Entropy of a five-state model with exclusions on the square lattice

Each site of the infinite square lattice is in one of the states a, b, c, d, e. Nearest neighbours may not form the pairs ae, bd, cc, ce or dd, in either order. All allowed configurations have weight 1. Bound κ = lim Z^(1/N), where Z sums these weights on a rectangle of N sites with free boundaries. The entropy per site is ln κ.

Bounds are rounded outwards (lower ones down, upper ones up). Gaps and percentages come from the printed numbers.

Let λₙ and μₙ be the growth factors of Z per row on an open strip and on a cylinder, with rows of n sites. Building Z column by column instead uses a matrix S that is symmetric, because the weights are mirror symmetric. Rayleigh's principle for S, with half of a strip as trial vector, gives κ^(n−m) ≥ λₙ/λₘ for odd m < n, and tr Sⁿ gives κⁿ ≤ μₙ for even n (Calkin–Wilf).

Each growth factor is the top eigenvalue of a transfer matrix T. Rows equivalent under spatial symmetry form one class. Entry (i, j) sums the weights of all rows of class j that can follow one of class i. Rows that are forbidden, or that nothing can follow, are left out.

Strip of 1, on a, b, c, d, e: T = [1 1 1 1 0; 1 1 1 0 1; 1 1 0 1 0; 1 0 1 0 1; 0 1 0 1 1] maps (45, 45, 35, 32, 31) to (157, 156, 122, 111, 108), so 156/45 ≤ λ₁ ≤ 157/45. Numerically, λ₁ ≈ 3.4787.
Strip of 2, on aa, ab, ac, ad, bb, bc, be, cd, de, ee: T = [1 2 2 2 1 2 0 2 0 0; 1 2 2 1 1 2 1 1 1 0; 1 2 1 2 1 1 0 1 0 0; 1 1 2 1 0 1 1 1 1 0; 1 2 2 0 1 2 2 0 0 1; 1 2 1 1 1 1 1 1 1 0; 0 1 0 1 1 1 2 1 1 1; 1 1 1 1 0 1 1 1 1 0; 0 1 0 1 0 1 1 1 1 1; 0 0 0 0 1 0 2 0 2 1] maps (26, 25, 20, 18, 23, 21, 16, 16, 12, 9) to (249, 243, 192, 174, 222, 202, 156, 154, 117, 88), so 249/26 ≤ λ₂ ≤ 88/9. Numerically, λ₂ ≈ 9.6602. Closing it changes nothing, so μ₂ = λ₂.
Cylinder of 3, on aaa, aab, aac, aad, abb, abc, acd, bbb, bbc, bbe, bee, dee, eee: T = [1 3 3 3 3 6 6 1 3 0 0 0 0; 1 3 3 2 3 6 4 1 3 1 0 0 0; 1 3 2 3 3 4 4 1 2 0 0 0 0; 1 2 3 2 1 4 4 0 1 1 0 0 0; 1 3 3 1 3 6 2 1 3 2 1 1 0; 1 3 2 2 3 4 3 1 2 1 0 0 0; 1 2 2 2 1 3 3 0 1 1 0 0 0; 1 3 3 0 3 6 0 1 3 3 3 0 1; 1 3 2 1 3 4 2 1 2 2 1 1 0; 0 1 0 1 2 2 2 1 2 3 3 1 1; 0 0 0 0 1 0 0 1 1 3 3 2 1; 0 0 0 0 1 0 0 0 1 1 2 2 1; 0 0 0 0 0 0 0 1 0 3 3 3 1] maps (42, 40, 34, 27, 38, 33, 23, 37, 32, 21, 10, 6, 7) to (928, 876, 750, 593, 840, 721, 503, 809, 708, 462, 219, 130, 155), so 130/6 ≤ μ₃ ≤ 155/7. Numerically, μ₃ ≈ 21.970.

Each eigenvalue lies between a Rayleigh quotient and the largest ratio (Tv)ᵢ/vᵢ of a positive vector (Collatz–Wielandt), and what follows uses those enclosures unrounded, or the exact values. The table takes the best m, and gives the least gap so far in ln κ over the entropy, Δ ≈ 1.05 per site. The times at n = 3 and 5 include finding μₙ.
n | m | κ ≥ | κ ≤ | gap/Δ | time
2 | 1 | 2.7769 | 3.1081 | 11% | <0.01 s
3 | 1 | 2.8077 | – | 9.7% | 0.01 s
4 | 3 | 2.8504 | 2.8807 | 1.0% | 0.03 s
5 | 3 | 2.8520 | – | 0.95% | 0.09 s
6 | 5 | 2.8547 | 2.8608 | 0.20% | 0.6 s
7 | 5 | 2.8548 | – | 0.20% | 0.7 s
8 | 7 | 2.8551 | 2.8568 | 0.057% | 16 s

Parity matters here: μ₃^(1/3) = 2.801 is below κ.

Altogether 1.04910 ≤ ln κ ≤ 1.04971. Averaging each interaction independently, like Pauling, gives κ ≈ 5 × (17/25)² = 2.3120, whose logarithm lies 20% of Δ below the lower bound.